Young-diagram inequalities for an SU(4) strip with three sites, two squares and one octagon per cell

For each n ∈ ℤ, the sites aₙ, bₙ and cₙ have four states (colours), P swaps two sites, and

H = Σₙ [P(aₙ, cₙ) + P(cₙ, aₙ₊₂) + P(aₙ, aₙ₊₁) + P(bₙ, cₙ₊₁) + P(cₙ, bₙ₊₁)].

Bound the ground-state energy per cell, e, in exact rationals.

Bounds are rounded outwards (lower ones down, upper ones up), but values after ≈ are rounded to the nearest. The gap and percentages come from the printed bounds.

Averaged over n, let x = ⟨P(aₙ, cₙ) + P(cₙ, aₙ₊₂)⟩/2, y = ⟨P(aₙ, aₙ₊₁)⟩ and z = ⟨P(bₙ, cₙ₊₁) + P(cₙ, bₙ₊₁)⟩/2, so that e = 2x + y + 2z. A block here is two groups of sites, with one coupling inside each and one between them. The sum P(A) of all swaps in a group equals Σ(column − row) over the boxes of its Young diagram, which has at most four rows and is written by row lengths. The swaps across are P(A; B) = P(A ∪ B) − P(A) − P(B), and α⊗β → γ gives the diagrams of A, B and A ∪ B. A block's lowest level, averaged over its images under the lattice's symmetries, is a linear inequality on the means, and a linear program combines these.

Single bonds give x ≥ −1, y ≥ −1 and z ≥ −1, so e ≥ −2 − 1 − 2 = −5. Such blocks of three or four gain nothing in x, y and z alone.

Blocks of five sites:
- P(b₁, a₂, b₃, a₄; c₂) is least for [211]⊗[1] → [2111], at −5 + 2 = −3, so x + z ≥ −3/2 (the last optimum had −2).
Then e = 2(x + z) + y ≥ −3 − 1 = −4. An optimal point is x = −1/2, y = −1, z = −1. Such blocks of six gain nothing in x, y and z alone.

Bring in the uncoupled p = ⟨P(bₙ, aₙ₊₁)⟩, q = ⟨P(aₙ, bₙ₊₁) + P(bₙ, aₙ₊₃)⟩/2 and r = ⟨P(bₙ, bₙ₊₂)⟩, which must cancel in the end:
- P(c₁, a₂, b₂, c₃, a₄; a₃) is least for [221]⊗[1] → [2211], at −5 + 2 = −3, tied with [311]⊗[1] → [3111], so 2x + 2y + p ≥ −3.
- 3P(b₁, a₂, b₃; c₂) − P(b₁, a₂, b₃) is least for [111]⊗[1] → [1111], at 3(−6 + 3) − (−3) = −6, tied with [21]⊗[1] → [211] and [3]⊗[1] → [31], so 3x + 6z − p − q − r ≥ −6.
- 2P(c₁, c₃, b₄; b₂, a₃) − P(b₂, a₃) is least for [111]⊗[2] → [2111], at 2(−5 + 3 − 1) − 1 = −7, tied with [21]⊗[11] → [2111] and [21]⊗[2] → [221], so 4x + 4z − p + 2q + 2r ≥ −7.
Then e = (3/8)(2x + 2y + p) + (1/4)(3x + 6z − p − q − r) + (1/8)(4x + 4z − p + 2q + 2r) + (1/4)y ≥ −9/8 − 3/2 − 7/8 − 1/4 = −15/4 = −3.75. An optimal point is x = −13/32, y = −1, z = −31/32, p = −3/16, q = 1/32, r = −7/8.

All two-group blocks of up to six among nine consecutive sites (ordered a₁, b₁, c₁, a₂, …), with 18 unknowns, give e ≥ −3.6569 from 14 inequalities, a separate certificate that is not printed. The uncoupled p, q and r were picked with hindsight, by trying subsets of the means in this program's certificate.

From above, take products of antisymmetrized blocks. A swap is −1 inside one, and between blocks its mean is the chance of equal colours. Periods of 1, 2, 3 and 4 cells were searched.
- Single sites, repeated every two cells: give colour 1 to a₁, b₁, b₂, colour 2 to c₁, a₂ and colour 3 to c₂. Then x = 0, y = 0 and z = 0, so e ≤ 0.
- Pairs, repeated every three cells: antisymmetrize a₁c₁ in colours {1, 2}, a₂a₃ in colours {3, 4}, c₂b₃ in colours {3, 4} and c₃b₄ in colours {1, 2}; give colour 3 to b₂. Then x = (−1 + 1/2 + 4×0)/6 = −1/12, y = (2×0 − 1)/3 = −1/3 and z = (4×0 − 2×1)/6 = −1/3, so e ≤ −7/6 ≈ −1.1667.
- Up to four sites, repeated every four cells: antisymmetrize a₁c₁a₂a₃ in a singlet, b₂c₃b₄ in colours {1, 2, 3} and c₂b₃a₄c₄ in a singlet; give colour 1 to b₁. Then x = (−4×1 + 4×1/4)/8 = −3/8, y = (−2×1 + 2×1/4)/4 = −3/8 and z = (4×1/4 − 4×1)/8 = −3/8, so e ≤ −15/8 = −1.875.

Numerically, weighted clusters of 8 sites certify e ≥ −3.948 (0.8 s for the best cluster tried), and a matrix-product state of bond dimension 32 certifies e ≤ −2.378 (18 s). The gap between the rational bounds −3.6569 (from all two-group blocks) and −15/8 is 1.78, about 49% of the best upper bound's depth below the infinite-temperature energy of 1.25.

The matrix-product state has x = −0.467, y = −0.288, z = −0.578, p = −0.279, q = 0.203 and r = 0.182 (uncertified).

With coupling J on the z bonds, e = 2x + y + 2Jz. Keep to coupled pairs. Other blocks then matter too:
- P(c₁, a₂, c₃, a₄; a₃) is least for [211]⊗[1] → [2111], at −5 + 2 = −3, so x + y ≥ −3/2.

J | optimal x, y, z | e ≥
0 to 1/2 | −1, −1/2, −1/2 | −5/2 − J
1/2 to 4 | −1/2, −1, −1 | −2 − 2J